Three strictly correlated electrons in a row of two Gaussian dots

On a continuous line, the density ρ is a sum of normalized peaks, with weights 2.1 for exp(−x²) and 0.9 for exp(−2(x − 4)²). Pairs at distance d repel with w = 1/(d + 1). V is the least mean repulsion of any plan, a joint distribution of the three positions with density ρ.

Bounds on the repulsion are rounded outwards (lower ones down, upper ones up), but the terms of a sum to the nearest. Gaps come from the printed numbers.

Let N(x) be the mean number to the left of x. For falling, convex w, Seidl's plan is optimal (Colombo, De Pascale and Di Marino): draw t uniformly from (0, 1), and put the electrons where N(x) = t, t + 1 and t + 2. It keeps the count in every interval as steady as whole numbers allow. Here the electrons' territories meet at x = −0.04 and 1.18.

To bound its energy, cut t into K equal slices. Since w is convex, a pair's mean repulsion in a slice is at least w at its mean distance (Jensen), and at most the chord of w there, drawn across all distances that the positions' ranges allow (w at the least, if they are unbounded). For K = 5, with the chords from unrounded positions:
t | ranges of the positions | mean positions | repulsion ≥ | ≤
0 to 0.2 | −∞ to −0.93, −0.04 to 0.13, 1.18 to 3.39 | −1.26, 0.04, 2.31 | 0.4348 + 0.2188 + 0.3058 ≥ 0.959 | 1.207
0.2 to 0.4 | −0.93 to −0.62, 0.13 to 0.30, 3.39 to 3.78 | −0.7607, 0.2148, 3.6080 | 0.5062 + 0.1863 + 0.2276 ≥ 0.920 | 0.930
0.4 to 0.6 | −0.62 to −0.40, 0.30 to 0.50, 3.78 to 4.07 | −0.5058, 0.4015, 3.9292 | 0.5243 + 0.1840 + 0.2209 ≥ 0.929 | 0.937
0.6 to 0.8 | −0.40 to −0.21, 0.50 to 0.75, 4.07 to 4.38 | −0.305, 0.623, 4.219 | 0.5187 + 0.1810 + 0.2176 ≥ 0.917 | 0.926
0.8 to 1 | −0.21 to −0.04, 0.75 to 1.18, 4.38 to ∞ | −0.128, 0.939, 4.670 | 0.4838 + 0.1725 + 0.2114 ≥ 0.867 | 0.917

Averaging over the slices, with the last upper bound standing for V in gap/V:
K | V ≥ | V ≤ | gap/V | time
1 | 0.911 | 2.451 | 166% | 0.01 s
2 | 0.913 | 1.198 | 31% | 0.01 s
5 | 0.9184 | 0.9834 | 7.0% | 0.03 s
20 | 0.9246 | 0.9309 | 0.68% | 0.08 s
100 | 0.92499 | 0.92564 | 0.070% | 0.4 s
500 | 0.925032 | 0.925114 | 0.0089% | 2 s

The dual certificate is the Kantorovich potential u, whose slope at x is the leftward force from the other electrons when one is at x. With u(−∞) = 0, uncertified and from unrounded positions:
x | ρ | N(x) | the others | u′ | u
−1.5 | 0.12 | 0.036 | 0.0, 1.3 | 0.230 | 0.677
−1 | 0.44 | 0.165 | 0.1, 3.3 | 0.263 | 0.802
−0.5 | 0.92 | 0.503 | 0.4, 3.9 | 0.310 | 0.947
0 | 1.2 | 1.050 | −1.4, 1.4 | 8×10⁻⁸ | 1.082
0.5 | 0.92 | 1.597 | −0.4, 4.1 | −0.228 | 0.986
1 | 0.44 | 1.935 | −0.1, 4.7 | −0.183 | 0.881
1.5 | 0.12 | 2.064 | −1.3, 0.0 | −0.230 | 0.770
2 | 0.022 | 2.095 | −1.2, 0.0 | −0.171 | 0.671
2.5 | 0.010 | 2.101 | −1.2, 0.0 | −0.129 | 0.596
3 | 0.097 | 2.120 | −1.1, 0.1 | −0.103 | 0.539
3.5 | 0.44 | 2.243 | −0.8, 0.2 | −0.088 | 0.492
4 | 0.72 | 2.550 | −0.5, 0.5 | −0.082 | 0.449
4.5 | 0.44 | 2.857 | −0.2, 0.8 | −0.077 | 0.410
5 | 0.097 | 2.980 | −0.1, 1.1 | −0.069 | 0.373

Moving the peaks, with their shapes fixed (K = 200):
centres | V ≥ | V ≤
0, 2 | 1.17832 | 1.17864
0, 3 | 1.01919 | 1.01946
0, 6 | 0.81942 | 0.81971
0, 8 | 0.76146 | 0.76176